19 strictly correlated electrons in a Gaussian cloud with a dome-shaped core

In continuous three-dimensional space, 19 electrons have a density ρ that is the sum of a part ∝ (1 − r²/4)³ for r < 2, holding 6, and a part ∝ exp(−r²/4), holding 13. Pairs at distance d repel with w = exp(−d/5)/d. V is the least mean repulsion of any plan, a joint distribution of the 19 positions with density ρ.

Bounds on V are rounded outwards (lower ones down, upper ones up), and percentages come from the printed numbers unless stated otherwise.

A first bound uses only ∫r²ρ = 6·(12/11) + 13·6 = 930/11. As Σ_{i<j} d² = 19Σ|r_i|² − |Σr_i|², the mean d² of the 171 pairs is at most (1/9)·(930/11) ≈ 9.39, and since w is falling and convex in d², V is at least 171 times w at that d²: V ≥ 30.2.

Upper bounds. The mean number N(r) within r is 1, 2, … at r = 0.570, 0.739, 0.870, 0.985, 1.09, 1.20, 1.31, 1.43, 1.56, 1.72, 1.90, 2.08, 2.27, 2.47, 2.68, 2.93, 3.24, 3.70. Cut ρ into 1900 thin shells of equal weight, deal them into 100 equally likely configurations, optimize each one's angles and rotate it at random. Placing electrons at N(r) = t, 1 + t, 2 + t, … for 0 < t < 1 gives V ≤ 47.780, the zigzag t, 2 − t, 2 + t, 4 − t, 4 + t, … gives 47.705, and annealing the deal gives 47.687 (26 s).

Lower bounds. Suppose w ≥ g = u(r) + u(r′) + Σ_{l≤L} K_l(r, r′) P_l(cos θ) at all radii and mutual angles θ, where each kernel K_l is positive semidefinite. Summed over all pairs and self-pairs, its term is a sum of squared multipole moments, which average at least those of ρ (zero for l > 0). So V ≥ 18∫ρu + ½∬ρρK₀ − ½Σ∫ρK_l(r, r). A semidefinite program finds g in 20 radial splines, and interval arithmetic checks it everywhere, lowering it slightly where needed. Gaps to the best plan are relative to its repulsion:
L | unknowns | V ≥ | gap | time | g at r = r′ = 1.6
0 | 210 | 29.443 | 38% | 5 s | 0.165
1 | 420 | 43.417 | 9.0% | 9 s | 0.279 + 0.171 cos θ
2 | 630 | 46.333 | 2.8% | 7 s | 0.317 + 0.229 cos θ + 0.076 P₂
3 | 840 | 47.448 | 0.50% | 13 s | 0.344 + 0.281 cos θ + 0.135 P₂ + 0.045 P₃
4 | 1050 | 47.614 | 0.15% | 18 s | 0.354 + 0.303 cos θ + 0.163 P₂ + 0.067 P₃ + 0.017 P₄
6 | 1470 | 47.615 | 0.15% | 23 s | 0.355 + 0.303 cos θ + 0.163 P₂ + 0.068 P₃ + 0.018 P₄
Terms of g under 0.0005 in size are left out.

So 47.615 ≤ V ≤ 47.687. What follows is uncertified. In the best plan, multipole fluctuations account for 3% of the unrounded gap (l = 0), 10% (l = 1), 14% (l = 2), 9% (l = 3) and 5% (l = 4). The rest is any other l, w − g on the plan's pairs, and discretization.

The bound's derivative approximates the Kantorovich potential v = δV/δρ; a trap −v would balance the repulsion. The last three columns are averages over the best plan, for an electron at r and for the count within r:
r | N(r) | ρ | v − v(4.6) | outward force | distance to nearest neighbour | count's variance
0.32 | 0.19 | 1.4 | 7.69 | 1.6 | 1.0 | 0.2
0.47 | 0.58 | 1.3 | 7.42 | 2.2 | 1.0 | 0.2
0.82 | 2.60 | 0.92 | 6.50 | 3.0 | 1.0 | 0.6
1 | 4.13 | 0.72 | 5.95 | 3.1 | 1.1 | 0.5
1.3 | 6.90 | 0.42 | 5.03 | 3.0 | 1.2 | 0.6
1.5 | 8.54 | 0.26 | 4.44 | 2.8 | 1.3 | 0.4
1.8 | 10.47 | 0.14 | 3.65 | 2.5 | 1.5 | 0.3
2.2 | 12.63 | 0.087 | 2.74 | 2.0 | 1.6 | 0.5
2.6 | 14.62 | 0.054 | 2.02 | 1.6 | 1.9 | 0.7
3.1 | 16.57 | 0.026 | 1.30 | 1.2 | 2.2 | 0.7
4 | 18.40 | 0.0053 | 0.408 | 0.78 | 2.9 | 0.2
4.6 | 18.82 | 0.0015 | 0 | 0.58 | 3.4 | 0.1

How closely the rounded series for g follow w at r = r′ = 1.6 (rounded and not yet lowered, they can slightly exceed it):
θ | w | L = 1 | L = 2 | L = 4 | L = 6
15° | 2.202 | 0.444 | 0.607 | 0.859 | 0.861
30° | 1.023 | 0.427 | 0.563 | 0.740 | 0.742
45° | 0.639 | 0.400 | 0.498 | 0.590 | 0.591
60° | 0.454 | 0.365 | 0.422 | 0.451 | 0.451
75° | 0.348 | 0.323 | 0.346 | 0.347 | 0.347
90° | 0.281 | 0.279 | 0.279 | 0.279 | 0.280
105° | 0.237 | 0.235 | 0.227 | 0.236 | 0.237
120° | 0.207 | 0.194 | 0.193 | 0.207 | 0.208
150° | 0.174 | 0.131 | 0.166 | 0.172 | 0.173
180° | 0.165 | 0.108 | 0.164 | 0.164 | 0.165

Each program's dual is a relaxed pair distribution. In any plan 19 + 2⟨Σ_{i<j} P_l(cos θ)⟩ is a mean square, but these distributions need to keep it nonnegative only for l ≤ L:
l | L = 1 | L = 2 | L = 4 | L = 6 | plan
1 | 0.04 | 0.1 | 0.4 | 0.4 | 0.5
2 | −146 | 0.6 | 0.6 | 0.6 | 0.6
3 | 45 | −139 | 0.9 | 0.9 | 1.2
4 | 135 | 135 | 12 | 11 | 10
5 | −11 | 4 | 1.9 | 2.5 | 2.0
6 | −68 | 104 | 68 | 69 | 63